Exact dimer ground states of a spin-(½, ½, 3/2, 3/2) chain with two dimers per cell

Each cell n ∈ ℤ has spins aₙ, bₙ, cₙ and dₙ of lengths ½, ½, 3/2 and 3/2 (ħ = 1), in that order. With Tₙ = aₙ + bₙ and Uₙ = cₙ + dₙ,

H = D + λV, D = Σₙ [0.5 Tₙ² + 0.5 Uₙ²], V = Σₙ [dₙ·Uₙ₊₁ + aₙ₊₁·Uₙ − bₙ₊₁·Uₙ].

Singlets on these dimers have energy 0. Bracket the range −λ₋ ≤ λ ≤ λ₊ in which no state is lower.

Bounds are rounded outwards (lower ones down, upper ones up), but values after ≈ are rounded to the nearest. Percentages come from the printed bounds.

If C is a spin, or a sum of spins, outside a dimer of total spin T, and has length at most ℓ, then −r T²/2 ≤ C·T ≤ ℓ T²/2, with r = 1 for ℓ = ½ and ℓ + 1 otherwise, the triplet being the worst case. H ≥ 0 as long as each dimer's term in D pays for its terms in λV.

For λ > 0, the terms of V, grouped by dimer, obey (dₙ₋₁ + aₙ₊₁)·Uₙ − bₙ₊₁·Uₙ ≥ −(3 + 1/2) Uₙ²/2, so λ₊ ≥ 2/7.

Any state with ⟨λV⟩ < 0 wins once |λ| > ⟨D⟩/|⟨V⟩|. Trial states that gained little or nothing are left out. As a product state that repeats every two cells, couple c₁ + b₂ (spin 2) with a₂ to total spin 3/2, pointing up, so that ⟨c₁·a₂⟩ = −9/8, ⟨a₂·b₂⟩ = −3/8, ⟨cᶻ₁⟩ = 27/20, ⟨bᶻ₂⟩ = 9/20 and ⟨aᶻ₂⟩ = −3/10; couple d₂ + c₄ (spin 3) with d₃ to total spin 3/2, pointing down, so that, for example, ⟨d₂·d₃⟩ = −3, ⟨dᶻ₂⟩ = −6/5 and ⟨dᶻ₃⟩ = 9/10; point a₁ up and b₁ down. Per cell this has ⟨D⟩ = 1103/200 and ⟨V⟩ = −273/40, so λ₊ ≤ 1103/1365 ≈ 0.8081. The best state of a finite run, with singlets elsewhere, gives λ₊ ≤ 0.6599 on c₁…d₂ (total spin 1) and 0.5242 on c₁…b₃ (1). Matrix-product states of bond dimension χ give λ₊ ≤ 0.9333/1.9877 ≤ 0.4696 (χ = 8), 0.7441/1.6992 ≤ 0.438 (χ = 16) and 0.7681/1.7678 ≤ 0.4345 (χ = 32). Sharing each term among its copies in a cluster, equally or optimally, gives these lower bounds on λ₊:

best cluster tried of each length | equal shares | optimized | short of 0.4345 by | time
c₁…d₂ | 0.342 | 0.357 | 18% | 0.08 s
b₁…d₂ | 0.342 | 0.357 | 18% | 0.1 s
c₁…b₃ | 0.328 | 0.363 | 16% | 0.8 s
b₁…b₃ | 0.328 | 0.363 | 16% | 4 s

So 0.363 ≤ λ₊ ≤ 0.4345. The lower bound comes from the row c₁…b₃, and the upper from the state with χ = 32, by separate certificates that are not printed.

For λ < 0, the terms of −V, grouped by dimer, obey bₙ₊₁·Uₙ − (dₙ₋₁ + aₙ₊₁)·Uₙ ≥ −(1 + 2) Uₙ²/2, so λ₋ ≥ 1/3.

As a product state that repeats every cell, couple c₁ + a₂ (spin 2) with b₂ to total spin 3/2, pointing up, so that ⟨c₁·b₂⟩ = −9/8, ⟨a₂·b₂⟩ = −3/8, ⟨cᶻ₁⟩ = 27/20, ⟨aᶻ₂⟩ = 9/20 and ⟨bᶻ₂⟩ = −3/10; point d₁ up. Per cell this has ⟨D⟩ = 123/20 and ⟨V⟩ = 291/40, so λ₋ ≤ 82/97 ≈ 0.8454. Finite runs give λ₋ ≤ 0.8276 on c₁…d₂ (total spin 1) and 0.5871 on c₁…b₃ (1). Matrix-product states give λ₋ ≤ 1.0301/1.8778 ≤ 0.5486 (χ = 8), 0.8583/1.6257 ≤ 0.528 (χ = 16) and 0.8051/1.5339 ≤ 0.5249 (χ = 32). Clusters give these lower bounds on λ₋:

best cluster tried of each length | equal shares | optimized | short of 0.5249 by | time
c₁…d₂ | 0.430 | 0.475 | 9.5% | 0.08 s
c₁…a₃ | 0.392 | 0.475 | 9.5% | 0.2 s
c₁…b₃ | 0.389 | 0.482 | 8.2% | 1 s
b₁…b₃ | 0.389 | 0.482 | 8.2% | 5 s

So 0.482 ≤ λ₋ ≤ 0.5249. The lower bound comes from the row c₁…b₃, and the upper from the state with χ = 32, by separate certificates that are not printed.